Weighted clusters for the spin-1/2 Heisenberg model on the honeycomb lattice with centred hexagons, J = (1, 0.6)

Spins 1/2 sit on the infinite honeycomb lattice with centred hexagons. Its 2D cell has three sites (A1, A2, B), and A2(0,1) is A2 shifted by (0,1) cells. Each cell's nine bonds form two symmetry classes:
class 1, J₁ = 1: A1–A2, A1–A2(0,1), A1–A2(−1,1) (making a connected net)
class 2, J₂ = 0.6: A1–B, A1–B(−1,0), A1–B(−1,1), A2–B, A2–B(−1,0), A2–B(0,−1) (spokes, making a connected net)
H = Σ J Sᵢ·Sⱼ counts each bond once, with ħ = 1. Bound the ground-state energy per site, e.

Bounds are rounded outwards (lower ones down, upper ones up). Unless stated otherwise, gaps and percentages come from the printed numbers.

Let c₁, c₂ be the means of ⟨S·S⟩ over each class. Then e = c₁ + 1.2 c₂. Adding angular momenta shows 3c₁ ≥ −5/4 on a three-arm star (A1, A2, A2(0,1), A2(−1,1)) and c₁ + 2c₂ ≥ −3/4 on a triangle (A1, A2, B). Multiplying by 2/15 and 0.6 and summing gives e ≥ −0.6167.

Any state bounds e from above. These repeat a unit along the given cell vectors, perhaps with commuting or disjoint gates on top, so that interval arithmetic can evaluate them on the infinite lattice.
optimized unit | repeated by | e ≤
three unentangled spins | (1,0) (0,1) | −0.295 + 10⁻⁶
three spins with 9 commuting gates exp(−iθSᶻSᶻ), one a bond, in local axes | (1,0) (0,1) | −0.3970
one 15-site cluster | (2,−3) (1,1) | −0.3867
one 15-site cluster joined by three 4-site and one 3-site gate | (2,−3) (1,1) | −0.4123

For Anderson's cluster bound, spread one cell's total couplings, 3 for c₁ and 3.6 for c₂, over the matching terms in a cluster, to make an operator W. Averaged over its symmetry copies, ⟨W⟩ = 3e in the ground state, so e ≥ λ/3 for its lowest eigenvalue λ. The weights can be tuned, and other terms added with weights that cancel over equivalent places, since neither changes that average. These are six of 50 clusters tried with tuned weights, each the best trade-off of bound and simplicity in its size range, except V, picked as a weaker contrast:
I, A1 with four of its six neighbours: A1, A2, B(−1,1), A2(0,1), A2(−1,1)
II, A1 with its six neighbours: A1, A2, A2(0,1), A2(−1,1), B, B(−1,0), B(−1,1)
III, a class-2 bond with seven of its eight neighbours and two further sites: A1, B, A2(−1,1), A2, A2(0,1), B(−1,0), B(−1,1), A1(1,0), A1(1,−1), A1(0,1), A1(0,−1)
IV, a class-2 bond with seven of its eight neighbours and four further sites: A1, B, A2(−1,1), A2, A2(0,1), B(−1,0), B(−1,1), A1(1,0), A1(1,−1), A1(0,1), A1(0,−1), B(0,1), B(0,−1)
V, B with its six neighbours and six further sites: B, A1, A2, A1(1,0), A2(1,0), A2(0,1), A1(1,−1), B(1,0), B(−1,0), B(0,1), B(0,−1), B(1,−1), B(−1,1)
VI, B with its six neighbours and seven further sites: B, A1, A2(1,0), A1(1,0), A1(1,−1), A2, A2(0,1), A2(−1,1), B(−1,0), B(−1,1), B(0,1), B(0,−1), A1(0,1), A1(0,−1)

The table has certified lower bounds on e, with the number of free weights in brackets. The gap is from a row's best bound to the best trial state's energy, relative to that energy's magnitude, 0.4123.
cluster | sites | bonds by class | equal weights | tuned weights | added pair terms | added four-site terms | gap | seconds
I | 5 | 3+3 | −0.7230 | −0.5520 (2) | −0.5414 (3) | −0.5288 (4) | 28% | <0.1
II | 7 | 3+9 | −0.6424 | −0.4839 (1) | none free | none free | 17% | <0.1
III | 11 | 7+13 | −0.5714 | −0.4720 (9) | −0.4637 (21) | not run | 12% | 0.7
IV | 13 | 7+19 | −0.5642 | −0.4625 (12) | −0.4530 (30) | not run | 9.9% | 4
V | 13 | 6+18 | −0.5020 | −0.5005 (1) | −0.5003 (2) | −0.4996 (10) | 21% | 2
VI | 14 | 9+20 | −0.5313 | −0.4613 (14) | −0.4516 (38) | not run | 9.5% | 7
On VI, tuned weights close 59% of the gap from −0.5313 and added pair terms 8.2%. The 11 sites of III beat the 13 of V by 0.0359.

Number the sites of VI from 1 to 14. Each row's terms share its weight evenly.
for | terms | equal weight | mean in a ground state of that W | tuned weight
c₁ | 2–6, 2–7 | 2/3 | −0.377 | 1.38
c₁ | 2–8 | 1/3 | −0.154 | 0.39
c₁ | 3–4, 3–5 | 2/3 | −0.446 | 0.08
c₁ | 4–7, 5–6 | 2/3 | −0.340 | 0.6
c₁ | 6–14, 7–13 | 2/3 | −0.365 | 0.55
c₂ | 1–2 | 0.18 | −0.113 | 0.43
c₂ | 1–3 | 0.18 | 0.094 | 0.03
c₂ | 1–4, 1–5 | 0.36 | −0.147 | 0.18
c₂ | 1–6, 1–7 | 0.36 | 0.022 | 0.62
c₂ | 2–9, 2–10 | 0.36 | −0.066 | 0.71
c₂ | 4–11, 5–12 | 0.36 | −0.292 | 0.16
c₂ | 6–9, 7–10 | 0.36 | −0.039 | 0.59
c₂ | 6–12, 7–11 | 0.36 | 0.140 | 0.46
c₂ | 8–9, 8–10 | 0.36 | −0.418 | 0.19
c₂ | 9–14, 10–13 | 0.36 | −0.191 | 0.1
c₂ | 11–13, 12–14 | 0.36 | −0.453 | 0.13
Equal weights let c₂ be −0.453 on 11–13 but 0.140 on the equivalent 6–12. Tuning gives these two terms the weights 0.065 and 0.23, and both means become −0.132 in a mixture of the tuned W's lowest states. For total Sᶻ = 0, 1, 2, 3, 4, W's lowest levels are −1.3841, −1.3841, −1.3839, −1.3475, −1.2764, and no other sector goes below the least of them. With these rounded weights, interval Cholesky factorization proves W ≥ −1.3842, so e ≥ −0.4614. The table's −0.4613 comes from a separate certificate, with the weights tuned to seven decimals.

That optimum still tells apart operators that the lattice makes equivalent. Added terms equalize the sets (a), (b) and (c) in turn, each the best of up to four tried, using ten of the 24 further free weights.
set | added terms | mean just before its turn | weight
(a) | S·S on 2–4, 2–5 | 0.185 | −0.023
(a) | S·S on 2–13, 2–14 | 0.189 | −0.205
(a) | S·S on 3–6, 3–7 | 0.190 | 0.063
(a) | S·S on 4–5 | 0.193 | 0.009
(a) | S·S on 4–13, 5–14 | 0.236 | 0.2
(a) | S·S on 6–7 | 0.162 | −0.088
(a) | S·S on 6–8, 7–8 | 0.211 | 0.044
(b) | S·S on 2–3 | −0.109 | 0.066
(b) | S·S on 4–6, 5–7 | −0.134 | 0.053
(b) | S·S on 8–13, 8–14 | −0.194 | −0.119
(c) | S·S on 3–13, 3–14 | −0.169 | −0.008
(c) | S·S on 4–8, 5–8 | −0.241 | −0.065
(c) | S·S on 6–13, 7–14 | −0.141 | 0.073
The 16 earlier weights are now 1.391, 0.407, 0.027, 0.619, 0.556, 0.468, 0.04, 0.153, 0.634, 0.733, 0.149, 0.629, 0.461, 0.123, 0.061, 0.149. With this rounding, W ≥ −1.3607, so e ≥ −0.4536, a gain of 0.0078. With unrounded weights, the three steps bring 67%, 19% and 14% of the gain. The table's −0.4516 comes from a separate certificate, with all 38 free weights tuned to seven decimals.

The best lower bound is the table's entry for VI with added pair terms, whose certificate isn't printed. So −0.4516 ≤ e ≤ −0.4123, which is 0.1173 to 0.1566 below the unentangled state's −0.295. Diagonalizing 18 sites with periods (2,−2) (1,2) gives an uncertified −0.4421.
uncertified mean | optimum of cluster VI | best trial state | difference × coefficient in e
c₁ | −0.2987 | −0.2909 | 0.0078
c₂ | −0.1274 | −0.1012 | 0.0314
The last column adds up to 0.0392, which differs from cluster VI's gap of 0.0393 owing to rounding.

Retuning cluster IV, without added terms, at other values of J₂ gives these bounds, beside its uncertified means:
J₂ | e ≥ | c₁ | c₂
0 | −0.3988 | −0.40 | 0.00
0.2 | −0.4045 | −0.39 | −0.03
0.4 | −0.4238 | −0.37 | −0.07
0.8 | −0.5273 | −0.21 | −0.20
1.4 | −0.8124 | −0.08 | −0.26
Used as a trial state at another J₂, the original ground state has energy e + (2c₂)(J₂ − 0.6), which can't be below that row's bound. Since e ≤ −0.4123, J₂ = 1.4 gives c₂ ≥ (−0.8124 + 0.4123)/1.6 ≥ −0.251 and J₂ = 0 gives c₂ ≤ (−0.3988 + 0.4123)/(−1.2) ≤ −0.011.